Barta bounds for the even (1,1) level of charges 1 and 1 in a plane at R = 8

An electron in ℝ² has H = −½Δ − 1/r_A − 1/r_B in atomic units, with A and B fixed 8 apart. With ξ = (r_A+r_B)/8 and η = (r_B−r_A)/8, the even (1,1) state is f(ξ)g(η), where f has one node and g has one node. We enclose its energy E without any integral.

Bounds are rounded outwards (lower ones down, upper ones up). Gaps come from the printed bounds.

For E = −(1/32)p², 2r_Ar_B(H−E) acts on fg as the sum of
X = −(ξ²−1)∂² − ξ∂ + p²(ξ²−1) − 16ξ and Y = −(1−η²)∂² + η∂ + p²(1−η²).
X's second eigenvalue α and Y's second β grow with p and cancel at this level, so α + β ≥ 0 at some p proves E ≥ −(1/32)p². Barta's inequality, applied between the nodes, keeps them within the ranges of Xf/f and Yg/g for trial functions with the right numbers of nodes. These ratios have poles unless Xf and Yg vanish at the nodes.

From below, take p = 3.21, t = (ξ−1)/(ξ+1) in [0,1), and f = (ξ+1)^(2) e^(−3.21ξ)h(t). Then Xf/f has the term (6.42×2.5 − 16)ξ ≥ 0.05, and the rest is −13.84 − 3t − [t(1−t)²h″ + (0.5 − 10.84t − 2.5t²)h′]/h. Put h = (t−0.046)exp(∫v dt) with v ≈ 0.0469, which makes Xf vanish at 0.046. That makes the rest
−2.9939 + 0.1900t + 0.0279t² − 0.0022t³,
which runs from −2.9939 at t = 0 to −2.7782 at 1. Adding the ξ term's 0.05, α ≥ −2.944.
Put g = ηexp(∫v dη) with v = 2.47η − 0.52η³. Then Yg/g = 10.3041 − 10.3041η² − (1−η²)(2.47 + 4.5409η² − 2.5688η⁴ + 0.2704η⁶) + η(2.47η − 0.52η³) − (3.94 − 5.98η² + 1.04η⁴), the last bracket coming from differentiating the factor η. That is
3.8941 − 3.925η² + 5.5497η⁴ − 2.8392η⁶ + 0.2704η⁸,
whose turning and end values are 3.8941 at η = 0, 2.9561 at ±0.81, 2.9652 at ±0.93 and 2.9500 at ±1. So β ≥ 2.950, α + β ≥ 0.006, and E ≥ −(1/32)(3.21)² ≥ −0.3221. Here and below, coefficients are shown rounded, but each step and value uses the exact ones.

From above, take p = 3.19, and f = (ξ+1)^(2.007) e^(−3.19ξ)h(t). Then Xf/f has the term (6.38×2.507 − 16)ξ ≤ −0.00534, and the rest is −13.8082 − 3.0245t − [t(1−t)²h″ + (0.5 − 10.746t − 2.514t²)h′]/h. Put h = (t−0.0463)exp(∫v dt) with v = ℓ + (t−0.0463)(−0.001), where ℓ ≈ 0.0348 has the least degree that makes Xf vanish at 0.0463. That makes the rest
−3.0264 + 0.0018t + 0.0037t² − 0.0009t³ + (7×10⁻⁵)t⁴ − (1×10⁻⁶)t⁵,
which runs from −3.0264 at t = 0 to −3.0217 at 1. Adding the ξ term's −0.00534, α ≤ −3.026.
Put g = ηexp(∫v dη) with v = 2.724η − 0.753η³. Then Yg/g = 10.1761 − 10.1761η² − (1−η²)(2.724 + 5.1612η² − 4.1023η⁴ + 0.5670η⁶) + η(2.724η − 0.753η³) − (4.448 − 6.954η² + 1.506η⁴)
= 3.0041 − 2.9353η² + 7.0045η⁴ − 4.6694η⁶ + 0.5670η⁸,
whose turning and end values are 3.0041 at η = 0, 2.6321 at ±0.54, 3.0041 at ±0.95 and 2.9710 at ±1. So β ≤ 3.005, α + β ≤ −0.021, and E ≤ −(1/32)(3.19)² ≤ −0.3180.

At p = 3.21, α's floor −2.944 becomes −23.92 with the node 0.046 at 0.036 and −5.44 with the node 0.046 at 0.056. At p = 3.21, β's floor 2.950 becomes 0.48 without the coefficient 2.47 and 2.14 without the coefficient −0.52. Without (ξ+1)^(2), Xf/f would fall like −12.79ξ and give no bound.

Tuning p, the nodes and the polynomials in the two exponents, of the listed degrees in t and η, gives these bounds on E. It starts from a fit to the finite-difference results below. The slack is how far the floors lie under α and β at the true p.
degrees | lower | upper | gap/(−E) | slack under α, β | time
1, 0 | −0.381 | −0.207 | 54% | 0.0002, 2 | 90 ms
1, 2 | −0.324 | −0.306 | 5.6% | 0.0002, 0.1 | 90 ms
2, 4 | −0.3206 | −0.3187 | 0.59% | 6×10⁻⁶, 0.02 | 0.1 s
2, 6 | −0.32016 | −0.31992 | 0.075% | 6×10⁻⁶, 0.003 | 90 ms
3, 8 | −0.320098 | −0.320064 | 0.011% | <10⁻⁶, 0.0005 | 0.1 s
4, 12 | −0.32008681 | −0.32008596 | 0.00027% | <10⁻⁶, 1×10⁻⁵ | 0.1 s

Finite differences, uncertified, give E ≈ −0.320086 and α = −β ≈ −2.960, with f vanishing at t ≈ 0.046.